Charge transfer with five strictly correlated electrons on 9 sites of a square lattice

A finite lattice model has five electrons, at most one per site. The sites are A (0,0), B (0,1), C (1,1), D (4,0), E (4,1), F (5,1), G (4,2), H (5,2), J (4,3):

  A       D
  B C     E F
          G H
          J

The screened pair energy 120 exp(−r/5)/r is rounded to w = 98, 64, 40, 34, 22, 20, 16, 13, 13, 11, 9, 8, 8 at squared distances r² = 1, 2, 4, 5, 9, 10, 13, 16, 17, 20, 25, 26, 29. For 0 ≤ x ≤ 0.9 the mean occupations are ρ = A 0.1, B 0.1 + x, C 0.6, D 0.8, E 1 − x, F 0.5, G 0.9, H 0.5, J 0.5. A plan is a mixture of configurations (lists of occupied sites) with these means, and V(x) is the least mean repulsion of any plan.

The pair energies are
   B  C  D  E  F  G  H  J
A 98 64 13 13  8 11  8  9
B    98 13 13  9 13  8 11
C       20 22 13 20 13 16
D          98 64 40 34 22
E             98 98 64 40
F                64 98 34
G                   98 98
H                      64

Lower bounds. For a potential u on the sites, let c be the least of repulsion minus summed u over the 126 configurations. Averaging over a plan gives V(x) ≥ c + Σ u_i ρ_i(x), a line of slope u_B − u_E. Each u below is optimal at the stated x, and a configuration that attains c is in brackets.
1. At x = 0, u = (0, 2, 30, 183, 295, 214, 263, 184, 149) has c = 507 − 955 = −448 (ADEFG) and Σuρ = 969.8 − 293x, so V ≥ 521.8 − 293x.
2. At x = 0.9, u = (0, 39, 21, 13, 101, 52, 131, 55, 35) has c = 333 − 235 = 98 (ABDFG) and Σuρ = 316.8 − 62x, so V ≥ 414.8 − 62x.
3. Lines 1 and 2 cross at x ≈ 0.46, where u = (0, 37, 60, 92, 186, 108, 186, 107, 74) has c = 317 − 446 = −129 (ACDFG) and Σuρ = 611.2 − 149x, so V ≥ 482.2 − 149x.
4. Lines 1 and 3 cross at x ≈ 0.28, where u = (0, 2, 30, 126, 238, 157, 206, 127, 92) has c = 411 − 631 = −220 (ACEFG) and Σuρ = 730.4 − 236x, so V ≥ 510.4 − 236x.
5. Lines 2 and 3 cross at x ≈ 0.77, where u = (0, 37, 60, 78, 168, 90, 172, 93, 74) has c = 317 − 400 = −83 (ACDFG) and Σuρ = 553.4 − 131x, so V ≥ 470.4 − 131x.
6. Lines 3 and 4 cross at x ≈ 0.32, where u = (0, 36, 62, 94, 206, 125, 204, 125, 92) has c = 411 − 597 = −186 (ACEFG) and Σuρ = 676.6 − 170x, so V ≥ 490.6 − 170x.
7. Lines 3 and 5 cross at x ≈ 0.66, where u = (0, 36, 59, 91, 181, 103, 186, 107, 74) has c = 317 − 439 = −122 (ACDFG) and Σuρ = 602.2 − 145x, so V ≥ 480.2 − 145x.
8. Lines 2 and 5 cross at x ≈ 0.81, where u = (0, 37, 23, 17, 107, 54, 135, 57, 37) has c = 424 − 336 = 88 (ABEGH) and Σuρ = 333.6 − 70x, so V ≥ 421.6 − 70x.

Upper bounds. At both ends, and wherever the highest line changes, a plan attains it:
x = 0: 0.3 CDEGH + 0.2 CEFGJ + 0.2 DEFGJ + 0.1 ADEFG + 0.1 BDEGH + 0.1 CDEHJ costs 0.3·507 + 0.2·503 + 0.2·656 + 0.1·507 + 0.1·479 + 0.1·393 = 521.8.
Lines 1 and 4, x = 11.4/57 = 0.2: 0.3 BDEGH + 0.2 CDFGJ + 0.2 CEFGJ + 0.1 ADEFG + 0.1 CDEGH + 0.1 CDEHJ costs 0.3·479 + 0.2·391 + 0.2·503 + 0.1·507 + 0.1·507 + 0.1·393 = 463.2.
Lines 4 and 6, x = 19.8/66 = 0.3: 0.4 BDEGH + 0.3 CDFGJ + 0.1 ACEFG + 0.1 CDEHJ + 0.1 CEFGJ costs 0.4·479 + 0.3·391 + 0.1·411 + 0.1·393 + 0.1·503 = 439.6.
Lines 6 and 3, x = 8.4/21 = 0.4: 0.4 CDFGJ + 0.3 BDEGH + 0.1 ACEFG + 0.1 BCEGH + 0.1 BDEHJ costs 0.4·391 + 0.3·479 + 0.1·411 + 0.1·447 + 0.1·367 = 422.6.
Lines 3 and 7, x = 2/4 = 0.5: 0.3 CDFGJ + 0.2 BCEGH + 0.2 BDEGH + 0.1 ACDFG + 0.1 BDEHJ + 0.1 BDFGJ costs 0.3·391 + 0.2·447 + 0.2·479 + 0.1·317 + 0.1·367 + 0.1·368 = 407.7.
Lines 7 and 5, x = 9.8/14 = 0.7: 0.3 BDFGJ + 0.2 BCDGH + 0.2 BCEGH + 0.1 ACDFG + 0.1 BDEHJ + 0.1 CDFGJ costs 0.3·368 + 0.2·357 + 0.2·447 + 0.1·317 + 0.1·367 + 0.1·391 = 378.7.
Lines 5 and 8, x = 48.8/61 = 0.8: 0.4 BDFGJ + 0.3 BCDGH + 0.1 ACDFG + 0.1 BCEGH + 0.1 BCEHJ costs 0.4·368 + 0.3·357 + 0.1·317 + 0.1·447 + 0.1·349 = 365.6.
Lines 8 and 2, x = 6.8/8 = 0.85: 0.35 BCDGH + 0.35 BDFGJ + 0.1 BCDFG + 0.1 BCEHJ + 0.05 ABEGH + 0.05 ACFGJ costs 0.35·357 + 0.35·368 + 0.1·354 + 0.1·349 + 0.05·424 + 0.05·337 = 362.1.
x = 0.9: 0.4 BCDGH + 0.3 BDFGJ + 0.1 ABFGJ + 0.1 BCDFG + 0.1 BCEHJ costs 0.4·357 + 0.3·368 + 0.1·355 + 0.1·354 + 0.1·349 = 359.
Mixing neighbouring plans attains it in between, so V is exact throughout. Its greatest sag below its end-to-end chord is 27.93, and relative to that the largest gap was 97% with 2 lines, 15% with 3, 7.7% with 4, 5.7% with 5, 2.2% with 6 and 1.3% with 7.

At a kink two potentials are optimal, so their difference stops a combination of counts n from fluctuating:
x | slope | in every optimal plan
0.2 | −293 → −236 | n(ABC) = 1
0.3 | −236 → −170 | 33n(B) + 32n(C) + 16n(AJ) + 15n(GH) = 63, and also n(BC) = 1
0.4 | −170 → −149 | 19n(B) + 18n(A) + 16n(CD) + n(F) − 2n(E) = 33, and also n(BF) = 1
0.5 | −149 → −145 | 5n(EF) + n(BCD) = 7
0.7 | −145 → −131 | 14n(BC) + 13n(AJ) − n(GH) = 26, and also n(ABCJ) = 2
0.8 | −131 → −70 | 37n(AB) + n(FH) − 24n(DE) = 14, and also n(AB) = 1
0.85 | −70 → −62 | 2n(B) + n(A) − n(DG) − 2n(E) = 0
For any bias b between −236 and −170, V(x) − bx is least at x = 0.3.